Density-matrix conditions for a C₁₂H₁₀ dication with one square and one hexagon in the Hubbard model

The neutral parent is C₁₂H₁₀, with the SMILES C=CC1=CC(c2ccccc2)=C1. Its 12 carbons, numbered in that order, have one π orbital each, and the 13 bonds are 1–2–…–11, 3–12, 5–12 and 6–11. The Hamiltonian is H = −t Σ hᵢⱼ + U Σ nᵢ↑nᵢ↓, where hᵢⱼ = Σσ (c†ᵢσ cⱼσ + h.c.) hops along a bond. Here t = 1 and U = 1.5, so energies are in units of t.

We bound E₀, the lowest energy of this finite lattice model with 10 π electrons and any spin, by minimizing ⟨H⟩ under conditions that every two-electron density matrix obeys. The dual solutions are verified in interval arithmetic.

Bounds are rounded outwards (lower ones down, upper ones up). Gaps, gains and their percentages come from the printed numbers.

The Hückel levels are ±2.372, ±1.957, ±1.323, ±1, ±0.892 and 0 (twice), so 10 free electrons close a shell below a gap of 0.892. The best determinant found gives E₀ ≤ −11.8292 and a Lanczos vector of spin 0 over 627,264 determinants gives E₀ ≤ −12.2319, a correlation energy of 0.4027.

Averaged over spin rotations and the four permutations of the atoms that preserve H, the one- and two-electron density matrices have 2415 distinct entries, which fix ⟨H⟩ and are tied by ⟨Σnᵢ⟩ = 10 and ⟨c†c(Σnᵢ − 10)⟩ = 0. Condition D asks for ⟨A†A⟩ ≥ 0 for every combination A of products cc, which gives blocks of 78 singlet and 66 triplet pairs. Alone, it lets all 45 electron pairs take the ground state of two electrons with the one-body terms divided by 9. That energy is at least −0.4901 for a singlet and −0.4810 for a triplet, so E₀ ≥ 45×(−0.4901) = −22.0545. This puts 8.45 electrons in one orbital.

Q does the same for c†c†, and G for c†c less a constant, with 144 charge and 144 spin operators. T1 and T2 ask for ⟨A†A + AA†⟩ ≥ 0 with A made of ccc or of c†cc, in which three-electron terms cancel. Here their terms lie on at most two atoms or on one of the 17 connected triples. Symmetry splits the blocks further.

conditions | largest block | seconds | E₀ ≥ | gap/correlation energy
DQ | 49 | 9.0 | −13.298 | 265%
DG | 86 | 18 | −12.347 | 29%
DQG | 86 | 21 | −12.3104 | 19%
DQG + T1 | 95 | 24 | −12.2994 | 17%
DQG + T2 terms within a bond | 86 | 23 | −12.3104 | 19%
DQG + T2 terms on any two atoms | 240 | 36 | −12.2950 | 16%
DQG + T1 + T2 | 294 | 48 | −12.2656 | 8.4%

The optima found violate the missing conditions by these lowest eigenvalues, for A with a unit vector of coefficients over distinct products of spin orbitals.

optimum | Q (singlet, triplet) | G (charge, spin) | T1 (spin ½, 3/2) | T2 (spin ½, 3/2)
D | −3.8, −3.8 | −12, −34 | −3.0, −2.1 | −16, −15
DQ | imposed | −0.25, −0.25 | −0.056, −0.017 | −0.28, −0.22
DG | −0.043, −0.00099 | imposed | −0.016, ≥ 0 | −0.020, −0.0047
DQG | imposed | imposed | −0.0031, ≥ 0 | −0.0053, −0.0033
DQG + T1 | imposed | imposed | imposed | −0.0044, −0.0033

A most violated T2 operator at the DQG optimum has 10%, 67% and 23% of its weight on one, two and three atoms. Of the 0.0448 that T1 and T2 gain together, T1 alone brings 25% and T2 within bonds 0%. Taking one block out of DQG lowers its unrounded bound by 0.247 for G's spin block, 0.060 for D's singlets, 0.046 for G's charge block, 0.036 for Q's singlets and 0.014 for D's triplets, and by under 0.001 for Q's triplets. Some of the uncertified optimal moments compare with the symmetry-averaged trial state's as follows.

moment | DQ | DQG | all five | trial state
⟨n₁⟩ | 0.825 | 0.804 | 0.806 | 0.805
⟨n₂⟩ | 0.929 | 0.937 | 0.937 | 0.940
⟨n₃⟩ | 0.753 | 0.748 | 0.743 | 0.736
⟨n₄⟩ | 0.547 | 0.538 | 0.538 | 0.534
⟨n₅⟩ | 0.750 | 0.745 | 0.739 | 0.732
⟨n₁↑n₁↓⟩ | 0.039 | 0.091 | 0.094 | 0.095
⟨n₂↑n₂↓⟩ | 0.080 | 0.162 | 0.166 | 0.168
⟨n₃↑n₃↓⟩ | 0.033 | 0.098 | 0.104 | 0.106
⟨n₄↑n₄↓⟩ | 0.005 | 0.038 | 0.040 | 0.041
⟨n₅↑n₅↓⟩ | 0.032 | 0.093 | 0.101 | 0.104
⟨h₁₂⟩ | 1.592 | 1.575 | 1.580 | 1.590
⟨h₂₃⟩ | 0.956 | 0.999 | 0.997 | 0.990
⟨h₃₄⟩ | 0.926 | 0.929 | 0.932 | 0.933
⟨h₄₅⟩ | 0.911 | 0.928 | 0.930 | 0.931
⟨h₅₆⟩ | 0.964 | 0.966 | 0.972 | 0.966
⟨S₁·S₂⟩ | −0.664 | −0.339 | −0.339 | −0.342
⟨S₂·S₃⟩ | −0.229 | −0.127 | −0.117 | −0.112
⟨S₃·S₄⟩ | −0.169 | −0.100 | −0.097 | −0.095
⟨S₄·S₅⟩ | −0.163 | −0.101 | −0.097 | −0.094
natural occupation 4 | 1.944 | 1.937 | 1.947 | 1.962
natural occupation 5 | 1.911 | 1.923 | 1.929 | 1.944
natural occupation 6 | 0.046 | 0.058 | 0.055 | 0.044
natural occupation 7 | 0.046 | 0.040 | 0.036 | 0.035

As U varies, the first three rungs give these lower bounds.

U | best determinant | trial spin | E₀ ≤ | DQ | DG | DQG | last gap/correlation energy
−4 | −25.480 | 0 | −26.988 | −181.174 | −27.515 | −27.439 | 30%
1 | −12.912 | 0 | −13.092 | −13.705 | −13.141 | −13.125 | 18%
2 | −10.748 | 0 | −11.460 | −12.983 | −11.678 | −11.610 | 21%
4 | −7.463 | 0 | −9.170 | −12.270 | −10.087 | −9.880 | 42%
8 | −5.206 | 0 | −7.013 | −11.786 | −8.994 | −8.612 | 88%
16 | −4.437 | 1 | −5.643 | −11.478 | −8.415 | −7.884 | 186%